Exactly solvable pieces for the spin-2 Heisenberg model on a bond-depleted diamond lattice, J = (1, 1, 1/4)

Spins 2 sit on an infinite diamond lattice with 1/16 of its bonds removed. Its 3D cell has eight sites (A1 to A6, B1, B2), and B1(0,−1,1) is B1 shifted by (0,−1,1) cells. Each cell's 15 bonds form three symmetry classes:
class 1, J₁ = 1: A1–A2, A1–A3, A2–A6, A3–A4, A4–A5, A5–A6 (making hexagons)
class 2, J₂ = 1: A1–B1(0,−1,1), A2–B2, A3–B2(−1,0,−1), A4–B1, A5–B2(0,1,−1), A6–B1(1,0,1) (making three-arm stars)
class 3, J₃ = 1/4: A1–A5(0,−1,0), A2–A4(0,0,1), A3–A6(−1,0,0) (making dimers)
H = Σ J Sᵢ·Sⱼ counts each bond once, with ħ = 1. Bound the ground-state energy per site, e.

Decimal bounds are rounded outwards (lower ones down, upper ones up). Gaps and percentages come from the printed numbers.

Let cₖ be the mean of ⟨S·S⟩ over class k. The classes have 3/4, 3/4 and 3/8 bonds per site, so e = (3/4)c₁ + (3/4)c₂ + (3/32)c₃. An operator inequality on a small piece, averaged over its symmetry copies, constrains c₁, c₂ and c₃ in any state. Minimizing e under such constraints gives a lower bound. A piece's sites are numbered as listed, and a sum of spins shares its letter with its quantum number.

Single bonds allow −6 ≤ c₁, c₂, c₃ ≤ 4, so e ≥ −153/16, with the optimum c = (−6, −6, −6).

Stars.
(a) On the three-arm star {B1, A4, A1(0,1,−1), A6(−1,0,−1)}, K = S₂+S₃+S₄ and T = S₁+K give S₁·K = (1/2)T(T+1) − (1/2)K(K+1) − 3, with minimum −14 at (K, T) = (6, 4) (next −12 at (5, 3), then −10 at (4, 2)). Its three bonds of class 2 give 3c₂ ≥ −14, which the last optimum's −18 violates.
(b) The three-arm star {A1, A2, A3, B1(0,−1,1)} has the levels of (a). Its bonds 1–2, 1–3 (class 1) and 1–4 (class 2) give 2c₁ + c₂ ≥ −14, which the last optimum's −18 violates.
(c) On the four-arm star {A1, A2, A3, A5(0,−1,0), B1(0,−1,1)}, K = S₂+S₃+S₄+S₅ and T = S₁+K give S₁·K = (1/2)T(T+1) − (1/2)K(K+1) − 3, with minimum −18 at (K, T) = (8, 6) (next −16 at (7, 5), then −14 at (6, 4)). Its bonds 1–2, 1–3 (class 1), 1–5 (class 2) and 1–4 (class 3) give 2c₁ + c₂ + c₃ ≥ −18, which the last optimum's −24 violates.
By (a), (b) and (c), e = (1/8)(3c₂) + (9/32)(2c₁ + c₂) + (3/32)(2c₁ + c₂ + c₃) ≥ −7/4 − 63/16 − 27/16 = −59/8, now at c = (−14/3, −14/3, −4).

Trial states give upper bounds.
Put A2, A3, A5 and B1 down and A1, A4, A6 and B2 up in every cell. Then 6 of 6, 6 of 6 and 3 of 3 bonds are antiparallel, so c = (−4, −4, −4) and e ≤ −51/8 = −6.375.
On each antiparallel bond of class 1 or 2, with i up and j down, now apply exp(−2iθ SˣᵢSʸⱼ), and write s = sin θ, u = cos θ. These gates commute, and a partner of spin S shortens a site's mean spin by u^(2S). Summing 2S over a site's partners gives m = 12. With g = uᵐ⁻¹, a gated bond's ⟨S·S⟩ is multiplied by gᵢgⱼ + s(gᵢ + gⱼ), and any other's by u^(2S) for each partner that its ends don't share:
  c₁ = −4u²² − 8su¹¹
  c₂ = −4u²² − 8su¹¹
  c₃ = −4u²⁴
At s = 0.08, c ≈ (−4.34503, −4.34503, −3.70339) and e ≤ −6.8647.

Each row keeps the pieces above it, except in the last column. Gaps run from the exact fractions above to the −6.8647 of the gated state, relative to its magnitude.
pieces added | inequalities kept for these pieces (the strongest for each left side) | e ≥ | gap | e ≥ from these and single bonds
single bonds | 6 | −9.5625 | 39% | −9.5625
stars | 9 | −7.3750 | 7.4% | −7.3750
Of the inequalities kept in all rows together, six aren't printed above, as no bound in the table needs them.

So −7.3750 ≤ e ≤ −6.8647. The gated state leaves slack 0.9649 in (a), 0.9649 in (b) and 1.2615 in (c). Multiplied by 1/8, 9/32 and 3/32, that is 24%, 53% and 23% of the gap of 0.5103. With e ≤ −6.8647, the inequalities above force −5.348 ≤ c₁ ≤ −3.759; −4.667 ≤ c₂ ≤ −3.305; −5.815 ≤ c₃ ≤ 1.444.

Varying J₂ alone also uses:
  2c₁ ≥ −10, from equal weights on the two-arm star {A1, A2, A3}
  2c₁ + c₃ ≥ −14, from equal weights on the three-arm star {A1, A2, A3, A5(0,−1,0)}
The bound is then a broken line:
J₂ | optimal c | e ≥
0 to 1/2 | (−5, −4, −4) | −33/8 − 3J₂
1/2 to 2 | (−14/3, −14/3, −4) | −31/8 − (7/2)J₂